Is the CCSD density matrix that of any state? Chloroform (CHCl₃) with C–Cl at 2.1 Å, (8e, 8o)

The model geometry is C3v, with these bond lengths in Å: each C–Cl 1.77; C–H 1.09. Angle: Cl1–C–Cl2 110°. From there C–Cl1, C–Cl2 and C–Cl3 are set to 2.1 Å, the pieces moving rigidly. H is the Coulomb Hamiltonian of 8 electrons in the 8 natural orbitals of a ¹A′ CASSCF/6-31G solution, with 25 inner orbitals (15 a′, 10 a″) kept full. This finite model is defined by its integrals in double precision, and its lower bounds say nothing about the continuum.

Orbitals (Cs labels; main atomic weights):
1 (a′): σ(C–H); C 2s 38%, H 1s 37%
2 (a′): σ(C–Cl); Cl 3p 44%, C 2p 30%
3 (a′): σ(C–Cl1); Cl1 3p 42%, C 2p 37%
4 (a″): σ(C–Cl2, C–Cl3); Cl2/Cl3 3p 63%, C 2p 37%
5 (a′): σ*(C–Cl); Cl 3p 55%, C 2s 25%
6 (a′): σ*(C–Cl1); C 2p 59%, Cl1 3p 24%
7 (a″): σ*(C–Cl2, C–Cl3); C 2p 59%, Cl2/Cl3 3p 37%
8 (a′): σ*(C–H); H 1s 58%, C 2p 25%

The determinant Φ with occupations |22220000⟩ lies at −1416.7033 hartree. E is H's lowest singlet eigenvalue, in millihartree (mEh) from there, and −E will be called the correlation energy. Which positivity conditions do the CCSD moments break, and does that take the CCSD energy below E?

Energy bounds are rounded outwards (lower ones down, upper ones up), and the Hartree–Fock, MP2, CCSD and CCSD(T) energies towards E. The bounds' gaps, and the percentages that follow, come from the printed numbers.

⟨H⟩ is linear in the one- and two-electron density matrices (the moments), so its minimum under conditions that every state obeys is a lower bound, here certified in interval arithmetic. The minimizing moments are called the optimum. With annihilators a, occupations n = a†a and their total N, ⟨B†B⟩ ≥ 0 for any linear combination B of monomials aa (D), a†a† (Q) or a†a (G). For aaa (T1) or a†aa (T2), the three-electron terms cancel in ⟨B†B + BB†⟩ ≥ 0. The moments are spin-invariant, and obey the sum rules ⟨X(N − 8)⟩ = ⟨XS_z⟩ = 0 for X = 1 or a†a.

Full CI (924 ¹A′ functions) gives a state Ψ with the leading weights |22220000⟩ 0.863, |21121100⟩ 0.019, |21211010⟩ 0.019, |22020200⟩ 0.013, |22200020⟩ 0.013, |20222000⟩ 0.013. Ψ proves E ≤ −144.633 and is numerically exact, so a lower bound's gap to that is its own slack. MP2, CCSD (iterated from the CISD amplitudes) and CCSD(T) are floating-point values for the same H, on the restricted Hartree–Fock solution that Φ relaxes to. Its HOMO–LUMO gap is 0.53 hartree. In mEh from Φ, it lies at −1.497, MP2 at −111.577, CCSD at −141.166 and CCSD(T) at −143.804.

The CCSD moments are symmetrized matrix elements between its left (Λ) and right states. They obey the sum rules and give its energy, but since the two states differ, squares need not be positive. Like the optima, they are uncertified. In this selection, n with no arrow counts both spins, and S is an orbital's spin.
rounded mean of | Ψ | CCSD | DQG+T1+T2 | DQG
n₁ | 1.976 | 1.978 | 1.976 | 1.959
n₂ | 1.917 | 1.920 | 1.915 | 1.904
n₃, n₄ | 1.909 | 1.916 | 1.906 | 1.898
n₅ | 0.109 | 0.104 | 0.112 | 0.120
n₆, n₇ | 0.078 | 0.073 | 0.081 | 0.092
n₈ | 0.023 | 0.022 | 0.023 | 0.035
a†₆↑a†₆↓a₃↓a₃↑ | −0.119 | −0.116 | −0.121 | −0.128
a†₅↑a†₅↓a₂↓a₂↑ | −0.116 | −0.115 | −0.118 | −0.122
a†₈↑a†₈↓a₁↓a₁↑ | −0.076 | −0.076 | −0.076 | −0.093
S₅·S₆ | −0.019 | −0.019 | −0.019 | −0.018
S₂·S₃ | −0.016 | −0.016 | −0.016 | −0.015

An eigenvalue is the least value of a condition's mean square over B with coefficients of norm 1. For the CCSD moments:
condition | eigenvalue | its operator B
D | −0.00034 | 0.69 a₇↓a₆↑ − 0.69 a₇↑a₆↓ + 0.10 a₇↓a₅↑ − 0.10 a₇↑a₅↓ + …
Q | −0.00034 | 0.69 a†₂↑a†₄↓ − 0.69 a†₂↓a†₄↑ + 0.10 a†₅↑a†₇↓ − 0.10 a†₅↓a†₇↑ + …
G | −0.00037 | 0.54 a†₂↑a₇↑ − 0.54 a†₂↓a₇↓ + 0.31 a†₃↑a₇↑ − 0.31 a†₃↓a₇↓ + 0.31 a†₄↑a₆↑ + …
T1 | above −10⁻⁵ | –
T2 | −0.00059 | 0.37 n₅↓a₅↑ + 0.28 n₆↓a₅↑ + 0.28 n₇↓a₅↑ + 0.26 a†₃↑a₆↑a₂↑ + 0.26 a†₄↑a₇↑a₂↑ + …

CCSD violates D, for example on orbitals 3 [σ(C–Cl1)], 4 [σ(C–Cl2, C–Cl3)], 6 [σ*(C–Cl1)] and 7 [σ*(C–Cl2, C–Cl3)]. Take B₁ = a₄↑a₃↑ and B₂ = a₇↑a₆↑.
rounded mean of | Ψ | CCSD
B₁†B₁ = n₃↑n₄↑ | 0.91105 | 0.91585
B₂†B₂ = n₆↑n₇↑ | 0.00188 | 0.00014
B₁†B₂ = a†₃↑a†₄↑a₇↑a₆↑ | −0.01536 | −0.01359
In the last column the cross term's size exceeds the Cauchy–Schwarz limit √(0.91585×0.00014) = 0.01132. For B = B₁ + 51B₂, ⟨B†B⟩ = 0.91585 + 2601×0.00014 − 102×0.01359 = −0.10619, against 4.23421 in Ψ.

CCSD violates Q, for example on orbitals 3 [σ(C–Cl1)], 4 [σ(C–Cl2, C–Cl3)], 6 [σ*(C–Cl1)] and 7 [σ*(C–Cl2, C–Cl3)]. Take B₁ = a†₆↑a†₇↑ and B₂ = a†₃↑a†₄↑.
rounded mean of | Ψ | CCSD
B₁†B₁ = (1−n₆↑)(1−n₇↑) = 1 − n₆↑ − n₇↑ + n₆↑n₇↑ | 0.92343 | 0.92754
B₂†B₂ = (1−n₃↑)(1−n₄↑) = 1 − n₃↑ − n₄↑ + n₃↑n₄↑ | 0.00234 | 0.00014
B₁†B₂ = a₇↑a₆↑a†₃↑a†₄↑ = a†₃↑a†₄↑a₇↑a₆↑ | −0.01536 | −0.01359
In the last column the cross term's size exceeds the Cauchy–Schwarz limit √(0.92754×0.00014) = 0.01140. For B = B₁ + 51B₂, ⟨B†B⟩ = 0.92754 + 2601×0.00014 − 102×0.01359 = −0.09450, against 5.44305 in Ψ.

CCSD violates G, for example on orbitals 2 [σ(C–Cl)], 3 [σ(C–Cl1)], 5 [σ*(C–Cl)] and 6 [σ*(C–Cl1)]. Take B₁ = a†₅↑a₃↓, B₂ = a†₃↑a₅↓ and B₃ = a†₂↑a₆↓.
rounded mean of | Ψ | CCSD
B₁†B₁ = n₃↓(1−n₅↑) = n₃↓ − n₃↓n₅↑ | 0.91665 | 0.92018
B₂†B₂ = (1−n₃↑)n₅↓ = n₅↓ − n₃↑n₅↓ | 0.01688 | 0.01419
B₃†B₃ = (1−n₂↑)n₆↓ = n₆↓ − n₂↑n₆↓ | 0.00946 | 0.00761
B₁†B₂ = a†₃↓a₅↑a†₃↑a₅↓ = −a†₃↑a†₃↓a₅↓a₅↑ | 0.07369 | 0.07209
B₁†B₃ = a†₃↓a₅↑a†₂↑a₆↓ = −a†₂↑a†₃↓a₆↓a₅↑ | 0.07793 | 0.07599
B₂†B₃ = a†₅↓a₃↑a†₂↑a₆↓ = −a†₂↑a†₅↓a₆↓a₃↑ | 0.00927 | 0.00941
For B = B₁ + 7B₂ − 18B₃, the last column gives ⟨B†B⟩ = 0.92018 + 49×0.01419 + 324×0.00761 + 14×0.07209 − 36×0.07599 − 252×0.00941 = −0.01657, against 0.69895 in Ψ.

The lower bounds L are:
conditions | L | gap over −E | seconds
DQ | −967.445 | 569% | 0.3
DQG | −171.984 | 19% | 0.4
DQG+T1 | −153.596 | 6.2% | 0.9
DQG+T1+T2 | −145.925 | 0.89% | 6.8
Each comes with an identity ⟨H⟩ − L = a sum of squares, which holds for any moments that obey the sum rules. Split by condition, the certificates found give, in mEh:
certificate | moments | D | Q | G | T1 | T2 | rounding | ⟨H⟩ − L
DQ | Ψ | 369.209 | 453.602 | – | – | – | 0.001 | 822.812
DQ | CCSD | 372.359 | 453.920 | – | – | – | 0.000 | 826.279
DQG | Ψ | 4.394 | 4.986 | 17.970 | – | – | 0.001 | 27.351
DQG | CCSD | 4.219 | 4.875 | 21.725 | – | – | −0.001 | 30.818
DQG+T1 | Ψ | 0.619 | 0.329 | 3.241 | 4.774 | – | 0.000 | 8.963
DQG+T1 | CCSD | 0.656 | 0.267 | 6.516 | 4.992 | – | −0.001 | 12.430
DQG+T1+T2 | Ψ | 0.013 | 0.036 | 0.442 | 0.013 | 0.787 | 0.001 | 1.292
DQG+T1+T2 | CCSD | 0.052 | 0.049 | 1.905 | 0.016 | 2.738 | −0.001 | 4.759

CCSD is at least 3.467 mEh above E (about 2.4% of −E), although no state has its moments. CCSD(T) is at least 0.829 mEh above E (about 0.57% of −E). MP2 is at least 33.056 mEh above E (about 23% of −E).